Seven quantum particles joined as a network of 12 bonds: bounds from springs

Seven distinguishable particles of mass 1 move in the two-dimensional continuum at zero total momentum. They are bonded along 12, 14, 15, 23, 24, 25, 34, 35, 46, 47, 56, 57, and H = Σpᵢ²/2mᵢ + Σ_bonds v(r), with ħ = 1. Bound the ground-state energy E for v = ln r and v = r³.

Bounds are rounded outwards (lower ones down, upper ones up), and the constants in their formulas in the safe direction. Percentages come from the printed numbers.

If the kinetic energy is at least Σap², with each p conjugate to its bond, then E is at least the sum of the lowest levels e(a) of ap² + v. The naive split divides each particle's 1/2m equally among its bonds. Any springs kr²/2 on the bonds give a split that wastes nothing: if their ground state has ⟨r²⟩ = D on a bond, then a = kD²/2 and p = Σₗ⟨rₗ·r⟩pₗ/⟨r²⟩ (optimized Hall–Post). In the tables D, a and e are rounded down in turn, and sums count each bond of a row. For k = 1 the normal modes' z = ω² solve (z − 2)²(z − 3)(z − 5)²(z − 7) = 0, and are 2, 2, 3, 5, 5, 7, so Σω = ΣD ≈ 11.68.
bonds | naive a | D | a
12, 23 | 1/6 + 1/8 = 7/24 | 0.959495 | 0.460315
14, 15, 34, 35 | 1/6 + 1/10 = 4/15 | 0.945673 | 0.447148
24, 25 | 1/8 + 1/10 = 9/40 | 0.880605 | 0.387732
46, 47, 56, 57 | 1/10 + 1/4 = 7/20 | 1.053867 | 0.555317

For v = ln r, scaling gives e(a) ≥ 0.526508 + (ln a)/2. The best springs obey k ∝ 1/D, solved by iteration (0.08 s) and rounded.
bond | naive e | e at k = 1 | tuned k | D | a | e
12 (×2) | −0.0896 | 0.13858 | 0.91 | 0.99529 | 0.45072 | 0.12805
14 (×4) | −0.1344 | 0.12407 | 0.92 | 0.99215 | 0.45280 | 0.13035
24 (×2) | −0.2194 | 0.05278 | 1 | 0.90930 | 0.41341 | 0.08485
46 (×4) | 0.0015 | 0.23239 | 0.77 | 1.18239 | 0.53824 | 0.21678
Summing over bonds gives E ≥ −1.1496 (naive), 1.80856 (k = 1) and 1.81432 (tuned k). Parabolas α + 1.21 kr²/2 that touch v lie above it, so envelope theory gives Σα + Σω ≤ −6.3599 + 10.9230 × √1.21, and E ≤ 5.6554. A Gaussian with variances sD has ⟨H⟩ ≤ 2.7308/s + 6 ln s + 0.91514, so E ≤ 2.1922 at s = 0.455. Write it as exp(−ρ²/4s). Any function of this hyperradius ρ sees at most −0.91027∇² + 12 ln ρ − 13.480 in 12 dimensions, the operator that reproduces those terms, so E ≤ 2.1111.
Thus 1.81432 ≤ E ≤ 2.1111. Relative to ⟨T⟩ = 6, the three splits fall short by 54%, 5.0% and 4.9%, and the envelope misses by 59%. Tuning the springs closes 2% of the gap left at k = 1.

For v = r³, scaling gives e(a) ≥ 2.18746 a^(3/5). The best springs obey k ∝ √D, solved by iteration (0.06 s) and rounded.
bond | naive e | e at k = 1 | tuned k | D | a | e
12 (×2) | 1.044 | 1.37332 | 0.96 | 0.983156 | 0.463965 | 1.37984
14 (×4) | 0.989 | 1.34961 | 0.96 | 0.964760 | 0.446765 | 1.34892
24 (×2) | 0.893 | 1.23896 | 0.92 | 0.905840 | 0.377451 | 1.21914
46 (×4) | 1.165 | 1.53696 | 1 | 1.058144 | 0.559834 | 1.54445
Summing over bonds gives E ≥ 12.490 (naive), 16.77084 (k = 1) and 16.77144 (tuned k). Parabolas α + 2.46 kr²/2 that touch v lie below it, so envelope theory gives Σα + Σω ≥ −2.996 + 11.491 × √2.46, and E ≥ 15.026. A Gaussian with variances sD has ⟨H⟩ ≤ 2.87292/s + 44.4361 s^(3/2), so E ≤ 16.842 at s = 0.284. Functions of its hyperradius see at most −0.957640∇² + 1.00749 ρ³ in 12 dimensions, so E ≤ 16.822.
Thus 16.77144 ≤ E ≤ 16.822. Relative to the best upper bound, the three splits fall short by 26%, 0.30% and 0.30%, and the envelope misses by 11%. Tuning the springs closes 1% of the gap left at k = 1.